Raising a lower bound one operator at a time: three C–C π bonds and one C–C σ bond of triacetylene with its C4–C5 bond stretched to 2.05 Å

Triacetylene (C₆H₂, SMILES C#CC#CC#C, with its heavy atoms numbered from the left), with its C4–C5 bond stretched from 1.35 to 2.05 Å. It lies along z. Bond lengths in Å: C3–C4 1.22; C5–C6 1.21. We keep 8 electrons in 8 localized RHF/6-31G orbitals, and freeze the other 30. Filled in the mean field: 1 = σ(C4–C5), 2 = πx(C3–C4), 3 = πx(C5–C6), 4 = πy(C5–C6). Empty: 5 = σ*(C4–C5), 6 = πx*(C5–C6), 7 = πy*(C5–C6), 8 = πx*(C3–C4).

Let a_p and b_p remove an up and a down electron from orbital p, and E_pq = a_p†a_q + b_p†b_q. Then H = Σ h_pq E_pq + ½ Σ (pq|rs) (E_pq E_rs − δ_qr E_ps) is defined by these rounded integrals, with h_pq = h_qp and (pq|rs) = (qp|rs) = (rs|pq). Any others are set to zero. That can drop small repulsion integrals, apart from their mean field, which we add to h. With that and the rounding, this H is only a model of the active space. Energies are in millihartree.
h11 = −3055, h22 = −2194, h33 = −2727, h44 = −2725, h55 = −2781, h66 = −2434, h77 = −2434, h88 = −1863, h15 = 179, h23 = −33, h26 = −21, h28 = 293, h36 = −250, h38 = −35, h47 = −249, h68 = −8
(11|11) = 549, (11|22) = 320, (11|33) = 322, (11|44) = 322, (11|55) = 559, (11|66) = 343, (11|77) = 343, (11|88) = 345, (22|22) = 472, (22|33) = 164, (22|44) = 163, (22|55) = 336, (22|66) = 169, (22|77) = 168, (22|88) = 482, (33|33) = 478, (33|44) = 439, (33|55) = 345, (33|66) = 486, (33|77) = 450, (33|88) = 170, (44|44) = 478, (44|55) = 345, (44|66) = 450, (44|77) = 486, (44|88) = 169, (55|55) = 604, (55|66) = 370, (55|77) = 370, (55|88) = 364, (66|66) = 515, (66|77) = 475, (66|88) = 175, (77|77) = 515, (77|88) = 174, (88|88) = 514
(12|12) = 16, (13|13) = 15, (14|14) = 15, (15|15) = 173, (16|16) = 23, (17|17) = 23, (18|18) = 24, (25|25) = 14, (26|26) = 2, (28|28) = 139, (34|34) = 19, (35|35) = 15, (36|36) = 143, (37|37) = 14, (38|38) = 2, (45|45) = 15, (46|46) = 14, (47|47) = 143, (56|56) = 25, (57|57) = 25, (58|58) = 24, (67|67) = 20
(11|15) = 3, (11|23) = 10, (11|28) = −97, (11|36) = 99, (11|47) = 99, (11|68) = 10, (22|15) = 94, (22|26) = −18, (22|28) = 5, (22|36) = 31, (22|38) = −13, (22|47) = 31, (22|68) = 4, (33|15) = −96, (33|26) = 13, (33|28) = −31, (33|36) = 3, (33|38) = 18, (33|47) = 3, (33|68) = 5, (44|15) = −96, (44|26) = 12, (44|28) = −30, (44|36) = 3, (44|38) = 16, (44|47) = 3, (44|68) = 5, (55|15) = −3, (55|23) = 10, (55|28) = −105, (55|36) = 110, (55|47) = 110, (55|68) = 13, (66|15) = −108, (66|26) = 14, (66|28) = −33, (66|38) = 18, (66|68) = 6, (77|15) = −108, (77|26) = 13, (77|28) = −32, (77|38) = 16, (77|68) = 5, (88|15) = 108, (88|26) = −18, (88|28) = 4, (88|36) = 34, (88|38) = −14, (88|47) = 33, (88|68) = 5
(12|13) = 5, (12|16) = 5, (12|18) = −18, (12|25) = 14, (12|35) = −2, (12|56) = −5, (12|58) = −18, (13|16) = 18, (13|18) = −5, (13|25) = 2, (13|35) = −14, (13|56) = −18, (13|58) = −5, (14|17) = 18, (14|45) = −14, (14|57) = −18, (15|26) = −10, (15|28) = −42, (15|36) = −43, (15|38) = −11, (15|47) = −43, (16|18) = −4, (16|35) = −17, (16|56) = −23, (16|58) = −4, (17|45) = −17, (17|57) = −23, (18|25) = −16, (18|56) = 4, (18|58) = 24, (23|28) = −7, (23|36) = 7, (23|47) = 5, (25|58) = −17, (28|36) = −11, (28|47) = −10, (28|68) = −8, (34|67) = 18, (35|56) = 18, (36|47) = 114, (36|68) = 8, (37|46) = 14, (45|57) = 18, (47|68) = 6, (56|58) = 4

E₀ is the lowest energy of this finite-basis H for 8 electrons with total spin 0. ⟨H⟩ is linear in the moments γ_pq = ⟨E_pq⟩ and Γ(pq|rs) = ⟨E_pq E_rs⟩ − δ_qr γ_ps, the spin-free one- and two-electron reduced density matrices (RDMs). As H is real, we can take the state to be real, with γ_pq = γ_qp and Γ(pq|rs) = Γ(rs|pq) = Γ(qp|sr). Minimizing ⟨H⟩ over all values of the moments that meet a chosen set of necessary conditions is a semidefinite program, and gives a lower bound (the variational 2-RDM method, or bootstrap).

Our operators are the excitations E_pq, the triplet excitations M_pq = √6 b_p†a_q, the singlet pairs S_pq = b_q a_p + b_p a_q, the triplet pairs T_pq = √6 a_q a_p, the hole pairs S† and T†, and c_p = √2 a_p and c†. The square roots only clear fractions. Averaging a state over all directions of its spin leaves γ and Γ unchanged, so we always do so, for trial states too. Then γ and Γ determine the averages of our operators' products. Normal ordering gives
⟨E_pq†E_rs⟩ = δ_pr γ_qs + Γ(qp|rs)
⟨M_pq†M_rs⟩ = 3δ_pr γ_qs − Γ(qp|rs) − 2Γ(qs|rp)
⟨S_pq†S_rs⟩ = Γ(pr|qs) + Γ(ps|qr)
For holes, add 2δ_pq w_rs + 2δ_rs w_pq − δ_ps w_rq − δ_rq w_ps to each Γ(pq|rs), where w = δ − γ.

The N-representability conditions that we impose are:
- Sum rules, two for the number of electrons and one for the total spin: Σ γ_pp = 8, Σ_r Γ(pq|rr) = 7γ_pq and Σ_r Γ(pr|rq) = −2γ_pq.
- Box bounds: 0 ≤ γ_pp ≤ 2, 0 ≤ Γ(pp|qq) ≤ 4, and any other γ is within ±1 and Γ within ±2.
- ⟨A†A⟩ ≥ 0 for each single operator A above.
- The square O†O has ⟨O†O⟩ ≥ 0 for every real combination O of the operators in a chosen basis, so that their moment matrix ⟨A†B⟩ is positive semidefinite. It has a block for each type of operator, and the constant 1 counts as type E. Complete blocks give the P (S, T), Q (S†, T†) and G (E, M) conditions.

This H is small enough to diagonalize, so we do that first. To make a trial state, we take the main kets of the exact lowest state, and optimize and round their amplitudes. This trial state, which we don't normalize, gives an upper bound. In its kets, pq creates the singlet pair a_p†b_q† + a_q†b_p†, and pp creates a_p†b_p†.
ψ = 200|11 22 33 44⟩ − 38|22 33 44 55⟩ − 32|11 33 44 88⟩ − 28|11 22 33 77⟩ − 28|11 22 44 66⟩ − 11|11 22 36 47⟩ + 9|11 22 66 77⟩ + 7|11 22 34 67⟩ − 7|12 33 44 58⟩ − 7|13 22 44 56⟩ − 7|14 22 33 57⟩ + 6|22 33 55 77⟩ + 6|22 44 55 66⟩ + 6|33 44 55 88⟩ − 4|11 22 33 66⟩ − 4|11 22 44 77⟩ + 4|11 33 77 88⟩ + 4|11 44 66 88⟩ + 2|11 36 47 88⟩ + 2|13 22 56 77⟩ + 2|14 22 57 66⟩ − 2|22 33 44 66⟩ − 2|22 33 44 77⟩ − 2|22 33 44 88⟩ + 2|22 36 47 55⟩ − 2|22 55 66 77⟩ + |11 28 36 44⟩ + |12 36 47 58⟩ + |13 44 56 88⟩ + |14 33 57 88⟩ + |15 22 38 44⟩ + |15 26 33 44⟩ − |22 34 55 67⟩
Its energy is U ≈ −12777.363, and its correlation energy, counted from its first ket, is 142. The orbitals hold 1.92, 1.95, 1.93, 1.93, 0.08, 0.07, 0.07 and 0.05 electrons. By the gap we mean U minus the lower bound, and by a gain or loss a rise or fall of the lower bound. We also solve with complete blocks beforehand, and use that bound and E₀ to judge our progress and decide when to stop.

We start from 177 operators, and add 7 by a quick search that, after each solve, takes the candidate with the highest estimated gain per operator. That gives this basis:
Complete blocks: c, c†
Block E: all but E12, E24, E25, E27, E32, E42, E48, E52, E62, E68, E72, E78, E81, E83, E84, E85 and E87
Block M: all but M12, M18, M21, M23, M24, M25, M26, M27, M32, M38, M42, M48, M52, M58, M62, M68, M72, M78, M81, M83, M84, M85, M86 and M87
Block S: all but S12, S18, S23, S24, S25, S26, S27, S38, S48, S58, S68 and S78
Block S†: all but S12†, S18†, S23†, S24†, S25†, S26†, S27†, S38†, S48†, S58†, S68† and S78†
Block T: all but T12, T18, T23, T24, T25, T26, T27, T38, T48, T58, T68 and T78
Block T†: all but T12†, T18†, T23†, T24†, T25†, T26†, T27†, T38†, T48†, T58†, T68† and T78†
The bound is then −12851.1.

At each step we look for single operators or small groups that would rule out the current minimizer, and shortlist them, mainly by cheap estimates that use ψ. We try each candidate by solving again, and keep the one that raises the bound most per operator. Those that we show or work through are picked afterwards: the winner, and a sample that favours large gains and violations. Choices are made before rounding, and ties or very near ties are broken arbitrarily. Gains, losses and computed bounds follow from the rounded gaps, so a very small gain or loss shows as zero. Moments, matrix entries, weights and other diagnostics are each rounded from unrounded values, so they can disagree in the last digits, or show as zero when small. Numbers are computed in floating point unless they are called proved. Proved bounds are rounded outwards, and the windows between them come from the printed numbers, as do percentages. By the minimizer we mean the optimal moments, taken near their analytic centre if they aren't unique.

The dual solution is a certificate: it writes ⟨H⟩ as the bound plus nonnegative terms, such as weighted squares. A term's slack is its value in ψ, so the slacks add up to the gap and show where the bound, or ψ, falls short. In a tight certificate, an operator's square can therefore have a large weight only if the operator nearly annihilates ψ. A certificate's split into squares isn't unique, so squares that we quote in different places can come from different splits. If a square averages to −v at the minimizer, forcing it up to zero should raise the bound by about kv²/2, where k is its stiffness. A new operator often gains more than that, since it allows other squares too. One extra solve gives the stiffness of every square: 1/k = gᵀ(∇²Φ)⁻¹g, where g is the gradient of that average with respect to the independent moments, and Φ = −μ Σ log det is the interior-point solver's barrier, summed over the blocks and scalar inequalities, at the central path's point with μ = gap/200.

Step 1. The gap is 73.7. We try 24 candidates, and show 12.
Slack in each block or other part of the certificate, leaving out any that rounds to zero: box bounds 16, E 37, M 8, S 3, S† 3, T† 1, c 5, c† 1.
(a) The minimizer has Γ(13|52) = −2 (0.00 in ψ; coefficient 4 in ⟨H⟩, counting every term with this moment), γ33 = 1.88, γ55 = 0.11, Γ(13|31) = −1.80 and Γ(25|52) = −0.11. For O = E13 + E25,
⟨O†O⟩ = [γ33 + Γ(13|31)] + [γ55 + Γ(25|52)] + 2Γ(13|52) = 0.08 + 0.00 − 4.00 = −3.92, against 0.09 in ψ.
Adding E25 would give the enlarged matrix the lowest eigenvalue −2.8, whose eigenvector's square has stiffness 12, which suggests a gain of 47. It gains 16.0.
(b) The minimizer has γ22 = 1.88, Γ(11|22) = 3.56, Γ(12|21) = −1.77, Γ(12|53) = 0.34, Γ(33|55) = 0.16 and Γ(35|53) = −0.08. For O = M12 − M35,
⟨O†O⟩ = [3γ22 − 2Γ(11|22) − Γ(12|21)] + [3γ55 − 2Γ(33|55) − Γ(35|53)] + 2[Γ(12|53) + 2Γ(13|52)] = 0.29 + 0.09 − 7.32 = −6.94, against 0.25 in ψ.
Adding M12 would give eigenvalue −3.5 and stiffness 6.6, so we expect 40. It gains 8.6.
(c) The minimizer has Γ(13|25) = −2 (0.00 in ψ; coefficient 4 in ⟨H⟩), Γ(11|55) = 0.01, Γ(15|23) = 0.01, Γ(15|51) = 0.00, Γ(22|33) = 3.65 and Γ(23|32) = −1.81. For O = M15 − M32,
⟨O†O⟩ = [3γ55 − 2Γ(11|55) − Γ(15|51)] + [3γ22 − 2Γ(22|33) − Γ(23|32)] + 2[2Γ(13|25) + Γ(15|23)] = 0.31 + 0.15 − 7.98 = −7.52, against 0.43 in ψ.
Adding M32 would give eigenvalue −3.9 and stiffness 4.7, so we expect 36. It gains 12.1.
Gains from other candidates: E32 → 7.6; E52 → 14.3; M23 → 13.3; S12 → 8.7; S12† → 11.2; T12 → 3.3; T23 → 7.9; T12† → 11.0; T23† → 11.0.
We keep E25, which moves an electron from σ*(C4–C5) to πx(C3–C4). Since E25 puts an electron into the nearly full πx(C3–C4), it nearly annihilates ψ, and its square averages to only 0.0041 there. The new certificate has E25 in the square of E25 − 0.17 E18 + 0.17 E21 + 0.12 E13 + …, with weight 17, and its cross terms with E25 supply all of the coefficient 4 of Γ(13|52) in ⟨H⟩.

Step 2. The gap is 57.7. We try 24 candidates, and show 11.
Terms with most slack, taking at most one from each block: the square of E47 + E36 + 0.89 E86 − 0.84 E28 + … with weight 31 has 12; the square of c6 + 0.85 c8 + 0.13 c2 + … with weight 34 has 5.
(a) The minimizer has Γ(12|53) = 0.34 (0.00 in ψ; coefficient −4 in ⟨H⟩), γ33 = 1.88, γ55 = 0.11, Γ(11|33) = 3.61, Γ(13|31) = −1.80, Γ(13|52) = −0.01, Γ(22|55) = 0.21 and Γ(25|52) = −0.10. For O = M25 + 0.9 M13,
⟨O†O⟩ = [3γ55 − 2Γ(22|55) − Γ(25|52)] + 0.81[3γ33 − 2Γ(11|33) − Γ(13|31)] − 1.8[2Γ(12|53) + Γ(13|52)] = 0.01 + 0.18 − 1.21 = −1.02, against 0.20 in ψ.
Adding M25 would give eigenvalue −0.59 and stiffness 5.4, so we expect 0.9. It gains 1.2.
(b) The minimizer has Γ(12|61) = −0.32 (0.00 in ψ; coefficient 10 in ⟨H⟩), Γ(11|26) = −0.52 (0.00 in ψ; coefficient 0 in ⟨H⟩), γ11 = 1.89, γ66 = 0.12, Γ(11|11) = 1.89, Γ(22|66) = 0.13 and Γ(26|62) = −0.02. For O = M11 − M26,
⟨O†O⟩ = [3γ11 − 3Γ(11|11)] + [3γ66 − 2Γ(22|66) − Γ(26|62)] + 2[Γ(11|26) + 2Γ(12|61)] = 0.00 + 0.12 − 2.32 = −2.20, against 0.05 in ψ.
Adding M26 would give eigenvalue −1.9 and stiffness 0.90, so we expect 1.6. It gains 8.1.
(c) The minimizer has Γ(28|86) = 0.47 (0.00 in ψ; coefficient −16 in ⟨H⟩), γ88 = 0.11, Γ(28|82) = −0.01 and Γ(68|86) = −0.04. For O = E28 − E68,
⟨O†O⟩ = [γ88 + Γ(28|82)] + [γ88 + Γ(68|86)] − 2Γ(28|86) = 0.10 + 0.07 − 0.94 = −0.77, against 0.10 in ψ.
Adding E68 would give eigenvalue −0.49 and stiffness 48, so we expect 5.8. It gains 11.8.
Gains from other candidates: E12 → 9.8; E32 → 7.6; M32 → 4.3; S68 → 6.5; S12† → 3.4; S23† → 4.6; T12† → 2.9; T23† → 3.0.
We keep E68, which moves an electron from πx*(C3–C4) to πx*(C5–C6). Since E68 takes an electron from the nearly empty πx*(C3–C4), it nearly annihilates ψ, and its square averages to only 0.052 there. The new certificate has E68 in the square of E66 + 0.98 E33 + 0.33 E68 − 5.23 + …, with weight 103.

Step 3. The gap is 45.9. We try 24 candidates, and show 10.
Slack by part: E 31.5, M 6.8, S 2.4, S† 2.5, T 0.5, T† 0.9, c† 1.3.
(a) The minimizer has Γ(12|61) = −0.31 (0.00 in ψ; coefficient 10 in ⟨H⟩), γ26 = −0.23 (0.00 in ψ; coefficient −42 in ⟨H⟩), γ22 = 1.89, γ66 = 0.10, Γ(12|21) = −1.78 and Γ(16|61) = −0.08. For O = E16 + 0.9 E12,
⟨O†O⟩ = [γ66 + Γ(16|61)] + 0.81[γ22 + Γ(12|21)] + 1.8[γ26 + Γ(12|61)] = 0.02 + 0.09 − 0.97 = −0.86, against 0.075 in ψ.
Adding E12 would give eigenvalue −0.61 and stiffness 45, so we expect 8.4. It gains 10.5.
(b) The minimizer has Γ(11|26) = −0.44 (0.00 in ψ; coefficient 0 in ⟨H⟩) and Γ(12|61) = −0.31 (0.00 in ψ; coefficient 10 in ⟨H⟩). For A = S12† and B = S16†,
⟨A†A⟩ = 2 − γ11 − γ22 + Γ(11|22) + Γ(12|21) = 0.01
⟨A†B⟩ = −γ26 + Γ(11|26) + Γ(12|61) = −0.52, ⟨B†B⟩ = 2 − γ11 − γ66 + Γ(11|66) + Γ(16|61) = 0.07
So O = A + 0.9B has ⟨O†O⟩ = −0.87, against 0.074 in ψ.
Adding S12† would give eigenvalue −0.50 and stiffness 24, so we expect 3.0. It gains 3.5.
(c) The minimizer has Γ(27|76) = 0.63 (0.00 in ψ; coefficient 0 in ⟨H⟩), γ77 = 0.08, Γ(22|66) = 0.07, Γ(26|62) = −0.01, Γ(26|77) = −0.02 and Γ(77|77) = 0.06. For O = M26 + M77,
⟨O†O⟩ = [3γ66 − 2Γ(22|66) − Γ(26|62)] + [3γ77 − 3Γ(77|77)] − 2[Γ(26|77) + 2Γ(27|76)] = 0.17 + 0.06 − 2.48 = −2.25, against 0.09 in ψ.
Adding M26 would give eigenvalue −1.9 and stiffness 1.1, so we expect 2.0. It gains 6.7.
Gains from other candidates: E32 → 8.8; M12 → 2.3; M18 → 1.6; M32 → 6.3; S27 → 0.0; T12† → 2.8; T23† → 4.2.
We keep E12, which moves an electron from πx(C3–C4) to σ(C4–C5).

Step 4. The gap is 35.4. We try 24 candidates, and show 11.
(a) The minimizer has Γ(15|26) = 0.24 (0.02 in ψ; coefficient −20 in ⟨H⟩). For A = E15, B = E51, C = E66 and D = E62,
⟨A†A⟩ = γ55 + Γ(15|51) = 0.1032
⟨A†B⟩ = Γ(15|15) = −0.390, ⟨B†B⟩ = γ11 + Γ(15|51) = 1.88
⟨A†C⟩ = Γ(15|66) = 0.008, ⟨B†C⟩ = Γ(15|66) = 0.01, ⟨C†C⟩ = γ66 + Γ(66|66) = 0.15
⟨A†D⟩ = Γ(15|26) = 0.235, ⟨B†D⟩ = Γ(15|62) = −0.05, ⟨C†D⟩ = γ26 + Γ(26|66) = −0.18, ⟨D†D⟩ = γ22 + Γ(26|62) = 1.87
So O = A + 0.2B − 0.2C − 0.14D has ⟨O†O⟩ = −0.012, against 0.045 in ψ.
Adding E62 would give eigenvalue −0.041 and stiffness 1200, so we expect 1.0. It gains 2.8.
(b) The minimizer has Γ(23|36) = −0.25 (0.00 in ψ; coefficient 14 in ⟨H⟩), γ26 = −0.16 (0.00 in ψ; coefficient −42 in ⟨H⟩), γ22 = 1.90, γ66 = 0.09, Γ(23|32) = −1.82 and Γ(36|63) = 0.01. For O = E32 + E36,
⟨O†O⟩ = [γ22 + Γ(23|32)] + [γ66 + Γ(36|63)] + 2[γ26 + Γ(23|36)] = 0.08 + 0.10 − 0.82 = −0.64, against 0.15 in ψ.
Adding E32 would give eigenvalue −0.44 and stiffness 81, so we expect 7.8. It gains 7.8.
(c) The minimizer has Γ(26|33) = −0.31 (0.00 in ψ; coefficient 26 in ⟨H⟩), γ33 = 1.90, Γ(22|66) = 0.12, Γ(26|62) = −0.04 and Γ(33|33) = 1.86. For O = M26 − M33,
⟨O†O⟩ = [3γ66 − 2Γ(22|66) − Γ(26|62)] + [3γ33 − 3Γ(33|33)] + 2[2Γ(23|36) + Γ(26|33)] = 0.07 + 0.12 − 1.62 = −1.43, against 0.09 in ψ.
Adding M26 would give eigenvalue −1.0 and stiffness 0.40, so we expect 0.2. It gains 2.6.
Gains from other candidates: E27 → 0.0; M18 → 1.0; M32 → 5.0; S12 → 0.3; S23† → 3.2; S26† → 2.3; S38† → 1.5; T23† → 1.8.
We keep E32, which moves an electron from πx(C3–C4) to πx(C5–C6).

Step 5. The gap is 27.62. We try 27 candidates, and show 9.
Slack by part: single operators 0.1, E 21.1, M 2.5, S 1.4, S† 1.3, T 0.6, T† 0.6.
The off-diagonal moments that lower the minimizer's energy most, relative to ψ, are Γ(36|47) = −0.33 (−0.28 in ψ; coefficient 228 in ⟨H⟩), Γ(36|36) = −0.32 (−0.27 in ψ; coefficient 143 in ⟨H⟩), Γ(28|28) = −0.35 (−0.31 in ψ; coefficient 139 in ⟨H⟩) and Γ(15|38) = 0.29 (0.02 in ψ; coefficient −22 in ⟨H⟩).
add | lowest eigenvector of the enlarged matrix | eigenvalue −v | eigenvector's square in ψ | k | kv²/2 | gain
E62 | 0.9 E15 − 0.2 E66 + 0.2 E51 − 0.1 E62 + … | −0.042 | 0.043 | 780 | 0.69 | 1.81
E83 | 0.9 E15 + 0.2 E88 + 0.2 E51 − 0.1 E83 + … | −0.041 | 0.042 | 890 | 0.75 | 2.12
M18 | 0.8 M18 + 0.4 M65 + 0.3 M16 + 0.1 M35 + … | −0.19 | 0.10 | 16 | 0.29 | 0.86
M23 | 0.7 M23 − 0.5 M28 − 0.3 M77 − 0.3 M44 + … | −0.13 | 0.082 | 1.9 | 0.02 | 0.16
M26 | 0.6 M26 + 0.5 M22 − 0.3 M66 − 0.2 M15 + … | −0.18 | 0.031 | 0.49 | 0.01 | 0.15
M38 | 0.6 M38 + 0.5 M88 − 0.3 M55 − 0.3 M33 + … | −0.17 | 0.038 | 1.4 | 0.02 | 0.11
M83 | 0.8 M15 − 0.2 M88 + 0.2 M36 + 0.07 M83 + … | −0.024 | 0.034 | 120 | 0.03 | 0.07
S58† | 0.9 S13† − 0.2 S35† − 0.2 S58† + 0.09 S16† + … | −0.045 | 0.057 | 140 | 0.14 | 0.21
T58 | 0.9 T58 + 0.5 T56 + 0.2 T35 − 0.1 T16 + … | −0.063 | 0.023 | 44 | 0.09 | 0.16
We keep E83, which moves an electron from πx(C5–C6) to πx*(C3–C4).

Step 6. The gap is 25.50. We try 26 candidates.
Terms with most slack: the square of E66 + 0.98 E33 + 0.94 E77 − 4.48 + … with weight 104 has 4.2; the square of M15 − 0.71 M28 + 0.39 M77 − 0.33 M47 + … with weight 28 has 1.1.
As a check, we then solve for each operator not yet in block E, with these gains: E24 → 0.00; E27 → 0.00; E42 → 0.00; E48 → 0.00; E52 → 0.53; E62 → 3.00; E72 → 0.00; E78 → 0.00; E81 → 1.06; E84 → 0.00; E85 → 1.22; E87 → 0.00.
And for each not yet in block M: M12 → 0.00; M18 → 0.41; M21 → 0.00; M23 → 0.02; M24 → 0.00; M25 → 1.09; M26 → 0.18; M27 → 0.00; M32 → 0.07; M38 → 0.05; M42 → 0.00; M48 → 0.00; M52 → 0.09; M58 → 0.00; M62 → 0.15; M68 → 0.39; M72 → 0.00; M78 → 0.00; M81 → 0.00; M83 → 0.12; M84 → 0.00; M85 → 0.00; M86 → 0.23; M87 → 0.00.
The best of these is also the best of our candidates. We keep E62, which moves an electron from πx(C3–C4) to πx*(C5–C6).

Step 7. The gap is 22.50. We try 24 candidates, and show 10.
(a) The minimizer has Γ(25|52) = −0.110 (−0.079 in ψ; coefficient 14 in ⟨H⟩), Γ(18|81) = −0.067 (−0.049 in ψ; coefficient 24 in ⟨H⟩), Γ(25|25) = −0.10 (0.00 in ψ; coefficient 14 in ⟨H⟩), γ22 = 1.93, γ55 = 0.111, γ88 = 0.073, Γ(18|25) = 0.135 and Γ(18|52) = 0.001. For O = E18 − 0.9 E25 − 0.1 E52,
⟨O†O⟩ = [γ88 + Γ(18|81)] + 0.81[γ55 + Γ(25|52)] + 0.01[γ22 + Γ(25|52)] − 1.8Γ(18|52) − 0.2Γ(18|25) + 0.18Γ(25|25) = 0.006 + 0.001 + 0.018 − 0.002 − 0.027 − 0.018 = −0.022, against 0.014 in ψ.
Adding E52 would give eigenvalue −0.016 and stiffness 2000, so we expect 0.26. It gains 0.68.
(b) The minimizer has Γ(16|58) = 0.137 (0.00 in ψ; coefficient −8 in ⟨H⟩), Γ(11|88) = 0.13, Γ(18|56) = 0.00, Γ(55|66) = 0.04 and Γ(56|65) = −0.02. For O = M18 + 0.6 M65,
⟨O†O⟩ = [3γ88 − 2Γ(11|88) − Γ(18|81)] + 0.36[3γ55 − 2Γ(55|66) − Γ(56|65)] − 1.2[2Γ(16|58) + Γ(18|56)] = 0.03 + 0.10 − 0.33 = −0.20, against 0.094 in ψ.
Adding M18 would give eigenvalue −0.25 and stiffness 18, so we expect 0.56. It gains 0.76.
(c) The minimizer has γ66 = 0.09, Γ(16|61) = −0.07 and Γ(58|85) = 0.00. For O = E16 − 0.7 E85,
⟨O†O⟩ = [γ66 + Γ(16|61)] + 0.49[γ55 + Γ(58|85)] − 1.4Γ(16|58) = 0.020 + 0.054 − 0.192 = −0.118, against 0.048 in ψ.
Adding E85 would give eigenvalue −0.11 and stiffness 61, so we expect 0.37. It gains 1.60.
Gains from other candidates: E81 → 1.10; M23 → 0.06; M38 → 0.07; M86 → 0.25; S68 → 0.59; S68† → 0.63; T58 → 0.32.
We keep E85, which moves an electron from σ*(C4–C5) to πx*(C3–C4).

Step 8. The gap is 20.90. We try 27 candidates, and show 7.
(a) The minimizer has Γ(25|52) = −0.111 (−0.079 in ψ; coefficient 14 in ⟨H⟩), Γ(18|25) = 0.141 (0.07 in ψ; coefficient −32 in ⟨H⟩), Γ(18|18) = −0.11 (−0.02 in ψ; coefficient 24 in ⟨H⟩), γ11 = 1.89, γ55 = 0.113, γ88 = 0.070, Γ(18|52) = −0.001 and Γ(18|81) = −0.062. For O = E25 − 0.5 E18 − 0.1 E81,
⟨O†O⟩ = [γ55 + Γ(25|52)] + 0.25[γ88 + Γ(18|81)] + 0.01[γ11 + Γ(18|81)] − Γ(18|52) − 0.2Γ(18|25) + 0.1Γ(18|18) = 0.0020 + 0.0020 + 0.0183 + 0.0010 − 0.0282 − 0.0110 = −0.0159, against 0.010 in ψ.
Adding E81 would give eigenvalue −0.024 and stiffness 780, so we expect 0.22. It gains 0.83.
(b) The minimizer has γ68 = −0.026 (0.001 in ψ; coefficient −16 in ⟨H⟩), Γ(11|68) = 0.020 (0.001 in ψ; coefficient 20 in ⟨H⟩), Γ(11|88) = 0.123 (0.098 in ψ), γ66 = 0.086, Γ(11|66) = 0.130, Γ(16|61) = −0.07 and Γ(16|81) = 0.020. For O = M18 + 0.9 M16,
⟨O†O⟩ = [3γ88 − 2Γ(11|88) − Γ(18|81)] + 0.81[3γ66 − 2Γ(11|66) − Γ(16|61)] + 1.8[3γ68 − 2Γ(11|68) − Γ(16|81)] = 0.026 + 0.055 − 0.248 = −0.167, against 0.029 in ψ.
Adding M18 would give eigenvalue −0.15 and stiffness 32, so we expect 0.36. It gains 0.33.
Gains from other candidates: M23, M32 and M86 → 0.37; M83 → 0.05; S68† → 0.34; T58 → 0.23; T12† → 0.01.
We keep E81, which moves an electron from σ(C4–C5) to πx*(C3–C4).

Step 9. The gap is 20.07. We try 27 candidates, and show 11.
Slack by part: E 14.8, M 2.2, S 0.8, S† 0.7, T 0.5, T† 1.1.
(a) The minimizer has γ68 = −0.026 (0.001 in ψ; coefficient −16 in ⟨H⟩) and Γ(18|35) = 0.05 (−0.01 in ψ; coefficient 0 in ⟨H⟩). For A = E18, B = E16, C = E52 and D = E53,
⟨A†A⟩ = γ88 + Γ(18|81) = 0.0100
⟨A†B⟩ = γ68 + Γ(16|81) = −0.0053, ⟨B†B⟩ = γ66 + Γ(16|61) = 0.021
⟨A†C⟩ = Γ(18|25) = 0.121, ⟨B†C⟩ = Γ(16|25) = 0.064, ⟨C†C⟩ = γ22 + Γ(25|52) = 1.83
⟨A†D⟩ = Γ(18|35) = 0.051, ⟨B†D⟩ = Γ(16|35) = 0.119, ⟨C†D⟩ = γ23 + Γ(25|53) = 0.03, ⟨D†D⟩ = γ33 + Γ(35|53) = 1.82
So O = A + 0.7B − 0.1C − 0.1D has ⟨O†O⟩ = −0.010, against 0.024 in ψ.
Adding E52 would give eigenvalue −0.010 and stiffness 1500, so we expect 0.08. It gains 0.36.
(b) The minimizer has Γ(23|88) = 0.05 (0.00 in ψ; coefficient 0 in ⟨H⟩) and Γ(13|85) = 0.04 (0.00 in ψ; coefficient −10 in ⟨H⟩). For A = M38, B = M28 and C = M15,
⟨A†A⟩ = 3γ88 − 2Γ(33|88) − Γ(38|83) = 0.02
⟨A†B⟩ = −2Γ(23|88) − Γ(28|83) = −0.091, ⟨B†B⟩ = 3γ88 − 2Γ(22|88) − Γ(28|82) = 0.20
⟨A†C⟩ = −2Γ(13|85) − Γ(15|83) = −0.06, ⟨B†C⟩ = −2Γ(12|85) − Γ(15|82) = −0.13, ⟨C†C⟩ = 3γ55 − 2Γ(11|55) − Γ(15|51) = 0.29
So O = A + 0.6B + 0.4C has ⟨O†O⟩ = −0.081, against 0.064 in ψ.
Adding M38 would give eigenvalue −0.14 and stiffness 0.11, so we expect less than 0.01. It gains 0.09.
Gains from other candidates: M18 → 0.22; M25 → 0.04; M83 → 0.02; M86 → 0.12; S18 → 0.01; S58 → 0.05; S12† → 0.00; T58 → 0.17; T12† → 0.00.
We keep E52, which moves an electron from πx(C3–C4) to σ*(C4–C5). To see why E18 and E52 go together, note that E18|12 33 44 58⟩ = −E52|11 22 33 44⟩. These kets have amplitudes −7 and 200 in ψ, so they cancel in E18 − 0.035 E52. Its square averages to 0.0020 in ψ, against 0.0043 for E18 alone.

With 9 operators added, the bound is −12797.07 and the gap is 19.71. We stop here, after trying one more step and undoing it, because its best candidate, M18, M26 and M86, found by adding many operators at once and pruning them, would gain 0.65, which is only 0.22 per operator.

To judge what completing one block would gain, we can add up kv²/2 over the negative eigenvectors that it would have at the last minimizer:
block | lowest eigenvalue | Σ kv²/2 | gain
E | −0.055 | <0.01 | 0.22
M | −0.21 | 0.45 | 1.60
S | −0.077 | 0.17 | 0.77
S† | −0.10 | 0.14 | 0.46
T | −0.094 | 0.28 | 0.25
T† | −0.024 | 0.01 | 0.03
Completing every block, which gives all of P, Q and G, would leave a gap of 17.18. Adding the T1 and T2 conditions as well, ⟨O†O + OO†⟩ ≥ 0 for every cubic O, would leave 3.55.

The sum-of-squares certificate for the conditions that we chose, rounded to rational numbers and verified in exact arithmetic, proves E₀ ≥ −12797.07. These are some of its main squares:
weight | operator | slack
348 | E66 + 0.97 E33 + 0.94 E77 − 4.78 + … | 1.4
210 | E47 + 0.54 E36 + 0.32 E55 − 0.47 + … | 1.9
193 | E28 − 0.29 E15 − 0.29 E55 + 0.48 + … | 1.0
139 | E36 − 0.21 E15 + 0.21 E55 − 0.49 + … | 0.9
67 | E11 + 0.96 E55 + 0.23 E77 − 2.3 + … | 0.1
32 | M15 + 0.5 M66 + 0.49 M77 + 0.43 M33 + … | 0.7
The sum E33 + E66 counts the electrons in πx(C5–C6) and πx*(C5–C6) together, and that number fluctuates much less than its parts: its variance is 0.0033 in ψ, against 0.11 for E66 alone.

With the trial state, we have proved −12797.07 ≤ E₀ ≤ −12777.36, a window of 19.71, or 14% of ψ's correlation energy. Our earlier diagonalization gave E₀ ≈ −12779.73, so the lower bound is off by 17.34 and the upper by 2.37.